Frustrating spins 2 and 5/2 on a sawtooth ring of 3 triangles

Sites 1, 3, 5 have spin s = 2; sites 2, 4, 6 have spin s = 5/2. H = Σ J Sᵢ·Sⱼ over 9 bonds:
J = 1 on 1–2, 1–6, 2–3, 3–4, 4–5, 5–6
J = x on 1–3, 1–5, 3–5
As x rises from 0, bound the first point x* at which the ground state's total spin changes.

Bounds are rounded outwards (lower ones down, upper ones up), and the intercepts and slopes of the states' lines are rounded up. Percentages come from the printed bounds.

Write H = A + xB. For x ≤ 0, Lieb–Mattis applies to the sublattices {1,3,5} and {2,4,6}, of spins 3×2 = 6 and 3×5/2 = 15/2, so S = 3/2. Let E be the lowest energy with S = 3/2, and F that of the other 13 sectors. Certified diagonalization (0.1 s) gives, at x = 0:
S | multiplets | energy ≥ | slope ⟨B⟩ ≤
1/2 | 160 | −31.824 | 10.711
3/2 | 293 | −35.265 | 11.136
5/2 | 381 | −33.530 | 11.178
7/2 | 416 | −31.104 | 11.238
9/2 | 400 | −27.991 | 11.313
The 9 sectors left out have energy ≥ −24.195.

Split B into solvable pieces, with S(…) summing spins:
  0.5 S(1,3,5)² ≥ 0
Subtract the squares' s(s+1) terms, 1.5×6 = 9. So B ≥ −9. By Weyl, F ≥ −33.53 − 9x while E's state at x = 0 gives E ≤ −35.264 + 11.136x, so x* ≥ 1.734/20.136 ≥ 0.0861.

E and F are concave, so they lie above their chords and below their states' lines ⟨A⟩ + x⟨B⟩. The spin holds while one of E's lines is under F's chords, and has changed once one of F's lines is under E's chords. A coarse scan first finds the spin changed at x = 1, so start there.
x = 1: E ≥ −26.416 with line −25.958 − 0.456x, and F ≥ −26.655 (S = 5/2) with line −26.067 − 0.586x.
  −35.264 + 11.136x minus F's chord is −1.734 at 0 and 2.527 at 1, so x* ≥ 1×1.734/4.261 ≥ 0.40.
  −26.067 − 0.586x minus E's chord is 9.198 at 0 and −0.237 at 1, so x* ≤ 1×9.198/9.435 ≤ 0.98.
x = 0.7: E ≥ −28.061 with line −34.076 + 8.595x, and F ≥ −27.112 (S = 5/2) with line −29.201 + 2.986x.
  [0, 0.7] is safe: at worst, where two of E's lines meet at 1.188/2.541, −30.057 < −29.244.
  −34.076 + 8.595x minus F's chord is −0.9475 at 0.7 and 1.174 at 1, so x* ≥ 0.7 + 0.3×0.9475/2.1215 ≥ 0.83.
  −26.067 − 0.586x minus E's chord is 1.5838 at 0.7 and −0.237 at 1, so x* ≤ 0.7 + 0.3×1.5838/1.8208 ≤ 0.97.
x = 0.9: E ≥ −26.645 with line −30.872 + 4.699x, and F ≥ −26.683 (S = 5/2) with line −27.635 + 1.06x.
  −30.872 + 4.699x minus F's chord is −0.4707 at 0.7 and 0.0401 at 0.9, so x* ≥ 0.7 + 0.2×0.4707/0.5108 ≥ 0.8842.
  −27.635 + 1.06x minus E's chord is 1.168 at 0.7 and −0.036 at 0.9, so x* ≤ 0.7 + 0.2×1.168/1.204 ≤ 0.8941.
x = 0.89: E ≥ −26.693 with line −31.1986 + 5.0627x, and F ≥ −26.6933 (S = 5/2) with line −27.758 + 1.1964x.
  −31.1986 + 5.0627x minus F's chord is −0.54271 at 0.7 and 0.000503 at 0.89, so x* ≥ 0.7 + 0.19×0.54271/0.543213 ≥ 0.8898.
  −27.758 + 1.1964x minus E's chord is 1.14048 at 0.7 and −0.000204 at 0.89, so x* ≤ 0.7 + 0.19×1.14048/1.140684 ≤ 0.8900.

So 0.8898 ≤ x* ≤ 0.8900. The width is 0.022% of the lower end, and Weyl's bound reached 9.7% of that end. To first order in x, S = 1/2 would cross at (−31.824 + 35.265)/(11.136 − 10.711) ≈ 8.10. Classical spins start to cant near 0.625. Further diagonalization finds a ground state with S = 5/2 at x = 0.892 and 1; S = 1/2 at x = 1.5, 2, 3, 5 and 10.